Flux 0 or π in the spinless t–V model on the two-leg ladder

Spinless fermions move on an infinite one-dimensional lattice with sites A and B in each cell. Each cell's bonds, with the far end's cell offset in brackets, are of two types:
  α (legs): A–A(1), B–B(1)
  β (rungs): A–B
Each site has three bonds.

  H = Σ_bonds [−t T_ij + V n_i n_j],

with T_ij = c†_i c_j + h.c. and n_i = c†_i c_i. Here t = 1 and V = −0.5. In a second model t has the opposite sign on B–B(1), in every cell. Which has the lower ground-state energy per site e, at n = 1/6, 1/4, 1/2, 2/3 and 3/4 fermions per site?

Bounds are rounded outwards (lower ones down, upper ones up), and a tiny safety margin can shift even round values. Gaps come from the printed numbers.

Only the product of signs around a ring matters. The mean diagonal element of the k-th power of the matrix −t_ij sums closed walks of k steps. For k = 2 to 6 it is 3, 0, 19, 0 and 141 in the first model, and 3, 0, 11, 0 and 45 in the second, so rings of four sites tell them apart.

Lower bounds come from Anderson's argument. In a symmetry-averaged state equivalent terms have equal means, so one cell of H − μ Σ n_i has the same mean as any cluster operator h with the same total coefficient for each type of term. That mean is at least the lowest level of h over all particle numbers. All sites are equivalent. In the second model the symmetries may change signs of c, so within a type a hopping on a reversed bond counts with a minus sign. The coefficients are optimized on the sites A0 B0 A1 B1 A2 B2, and then on A0 B0 A1 B1 A2 B2 A3 B3 A4 B4 A5 B5 A6, in 3 s a point. Sites are named by position, so B1 is site B of cell 1. Upper bounds are from matrix-product states of bond dimension up to 56. The gap between the two is given relative to the energy that the upper bound gains over uncorrelated sites, filled at random.

For the first model at n = 1/2, with sites numbered from 1 as listed, the coefficients on six sites, at μ = −0.3, round to
  h = −2(T_13 + T_24 + T_35 + T_46)/4 − 0.34(T_12 + T_56)/2 − 0.66 T_34 − (n_1 n_3 + n_2 n_4 + n_3 n_5 + n_4 n_6)/4 − 0.02(n_1 n_2 + n_5 n_6)/2 − 0.48 n_3 n_4 − 0.07(n_1 + n_2 + n_5 + n_6)/4 + 0.67(n_3 + n_4)/2.
With 0, 1, 2, … fermions the lowest levels are about 0.00, −0.97, −1.31, −1.626, −1.607, −1.56, −0.90. The proved minimum gives e ≥ [−1.6256 − 0.3]/2 = −0.9628.

For the second, the coefficients on six sites, at μ = −0.75, round to
  h = −1.03(T_13 + T_35)/2 + 0.97(T_24 + T_46)/2 − T_34 − 0.51(n_1 n_3 + n_3 n_5)/2 − 0.49(n_2 n_4 + n_4 n_6)/2 − 0.5 n_3 n_4 + 0.26(n_1 + n_5)/2 + 0.25(n_2 + n_6)/2 + 0.5 n_3 + 0.49 n_4.
The levels are about 0.00, −0.96, −1.242, −1.241, −1.238, −0.96, 0.00. The proved minimum gives e ≥ [−1.2422 − 0.75]/2 = −0.9961. A separate certificate, not shown, has less rounded coefficients, and its own minimum over all particle numbers gives −0.9952.

The table's other lower bounds, including all those on 13 sites, come from separate certificates that are not shown. Unless stated otherwise, what follows uses the better lower bound in each row.
n | model | lower bound, 6 sites | lower bound, 13 sites | upper bound | uncorrelated sites | gap
1/6 | first | −0.5001 | −0.4567 | −0.4471 | −0.0208 | 2.3%
1/6 | second | −0.3880 | −0.3804 | −0.3700 | −0.0208 | 3.0%
1/4 | first | −0.6222 | −0.6010 | −0.5883 | −0.0469 | 2.3%
1/4 | second | −0.5819 | −0.5531 | −0.5412 | −0.0469 | 2.4%
1/2 | first | −0.9628 | −0.8843 | −0.8658 | −0.1875 | 2.7%
1/2 | second | −0.9952 | −0.9737 | −0.9708 | −0.1875 | 0.37%
2/3 | first | −0.9873 | −0.9630 | −0.9479 | −0.3333 | 2.5%
2/3 | second | −1.0112 | −0.9650 | −0.9474 | −0.3333 | 2.9%
3/4 | first | −0.9972 | −0.9760 | −0.9633 | −0.4219 | 2.3%
3/4 | second | −0.9569 | −0.9281 | −0.9162 | −0.4219 | 2.4%

The second energy minus the first lies, at
  n = 1/6: between −0.3804 + 0.4471 = 0.0667 and −0.3700 + 0.4567 = 0.0867, so the first model is lower.
  n = 1/4: between −0.5531 + 0.5883 = 0.0352 and −0.5412 + 0.6010 = 0.0598, so the first model is lower.
  n = 1/2: between −0.9737 + 0.8658 = −0.1079 and −0.9708 + 0.8843 = −0.0865, so the second model is lower.
  n = 2/3: between −0.9650 + 0.9479 = −0.0171 and −0.9474 + 0.9630 = 0.0156, so these bounds do not decide. The trial energies differ by 0.0005.
  n = 3/4: between −0.9281 + 0.9633 = 0.0352 and −0.9162 + 0.9760 = 0.0598, so the first model is lower.
The 6-site bounds already decide n = 1/6, 1/4, 1/2 and 3/4. By continuity the two energies cross between n = 1/4 and 1/2, and between n = 1/2 and 3/4.